Is there a bond in the 5gφg state of an electron and the charges 1.5 and 1.5?

An electron in ℝ³ has H = −½Δ − 1.5/r_A − 1.5/r_B in atomic units, with A and B fixed R apart. In ξ = (r_A+r_B)/R and η = (r_B−r_A)/R, the level that becomes 5g in the united atom, 5gφg, has axial angular momentum m = 3, no node in ξ and one node in η. With its energy E(R), does W = E + 2.25/R have a well, or dip under its limit at infinite R?

Bounds are rounded outwards (lower ones down, upper ones up), with R²E rounded down, distances after "good to" up and chords' coefficients to the nearest. The percentage and the limit on t come from the printed numbers, and are rounded down.

At large R, 5gφg becomes the antisymmetric pair of n = 4 parabolic states with n₁ = 0, n₂ = 0, at −9/128. There W ≈ −9/128 + 3/(4R) + 80/R³ (uncertified), which repels at long range through the charges 1.5 and 0.5 of the fragments.

With E = −2p²/R², 2r_Ar_B(H−E) is the sum of X = −∂(ξ²−1)∂ + 9/(ξ²−1) + p²(ξ²−1) − 3Rξ on ξ > 1 and Y = −∂(1−η²)∂ + 9/(1−η²) + p²(1−η²) on |η| < 1. X's lowest eigenvalue α and Y's second β grow with p and cancel at the level, so 5gφg lies above a trial energy exactly when α + β > 0 there. On Laguerre and Legendre series, X and Y are diagonal plus a sum of squares. Dropping the squares beyond a cut gives exact floors under α and β, and zeroing the coefficients beyond it gives ceilings. At R = 40, cuts at N Laguerre and L Legendre terms of the right parity give:
N | L | W ≥ | W ≤ | above −9/128?
2 | 2 | −0.1233 | −0.0479 | undecided
2 | 3 | −0.0635 | −0.0504 | yes
2 | 4 | −0.0517 | −0.0507 | yes
3 | 5 | −0.0509 | −0.0508 | yes

By the virial theorem the product RE falls as R grows, with slope −⟨−½Δ⟩. So a floor under E at R keeps W ≥ −9/128 inwards as far as (RE + 2.25)/(−9/128). From R = 120:
E(120) ≥ −0.0828, so RW ≥ 120×(−0.0828) + 2.25 = −7.686, good to 110.
E(110) ≥ −0.0839, so RW ≥ 110×(−0.0839) + 2.25 = −6.979, good to 100.
E(100) ≥ −0.0853, so RW ≥ 100×(−0.0853) + 2.25 = −6.28, good to 90.
E(90) ≥ −0.0869, so RW ≥ 90×(−0.0869) + 2.25 = −5.571, good to 80.
E(80) ≥ −0.089, so RW ≥ 80×(−0.089) + 2.25 = −4.87, good to 70.
E(70) ≥ −0.0916, so RW ≥ 70×(−0.0916) + 2.25 = −4.162, good to 60.
E(60) ≥ −0.0951, so RW ≥ 60×(−0.0951) + 2.25 = −3.456, good to 50.
E(50) ≥ −0.1, so RW ≥ 50×(−0.1) + 2.25 = −2.75, good to 40.
E(40) ≥ −0.108, so RW ≥ 40×(−0.108) + 2.25 = −2.07, good to 30.
E(30) ≥ −0.119, so RW ≥ 30×(−0.119) + 2.25 = −1.32, good to 19.
E(19) ≥ −0.14, so RW ≥ 19×(−0.14) + 2.25 = −0.41, good to 6.
E(6) ≥ −0.174, so RW ≥ 6×(−0.174) + 2.25 = 1.206, which isn't negative.
These 12 steps (70 ms) prove W ≥ −9/128 for all R ≤ 120. They exclude neither a well above −9/128 nor one beyond 120. The 0.75/R alone would allow steps of 0.75/(9/128) ≈ 10.7; the first is 10, and the shortest but the last 10.

As the lowest level of its symmetry, 5gφg also has a concave R²E, since in lengths scaled by R it is the minimum of expectation values that are linear in R. So its chords are floors, and 5 of them (with coefficients shown rounded) do the same work:
0 to 10: R²E from 0 to −16.34, so W ≥ 0.616/R ≥ 0.06160
10 to 20: R²E from −16.34 to −54.72, so W ≥ 22.04/R² − 1.588/R ≥ −0.02430
20 to 50: R²E from −54.72 to −249.77, so W ≥ 75.3133/R² − 4.25167/R ≥ −0.06001
50 to 80: R²E from −249.77 to −569.24, so W ≥ 282.68/R² − 8.399/R ≥ −0.06239
80 to 120: R²E from −569.24 to −1191.94, so W ≥ 676.16/R² − 13.3175/R ≥ −0.06558

At R = 40, E ≤ −0.10707 lies at least 0.0367 under −9/128, which is at least 65.2% of the repulsion 2.25/40. Multiplying both charges by t and dividing R by t multiplies E by t² and the repulsion by t³, so 5gφg would dip under its limit for t < 0.652.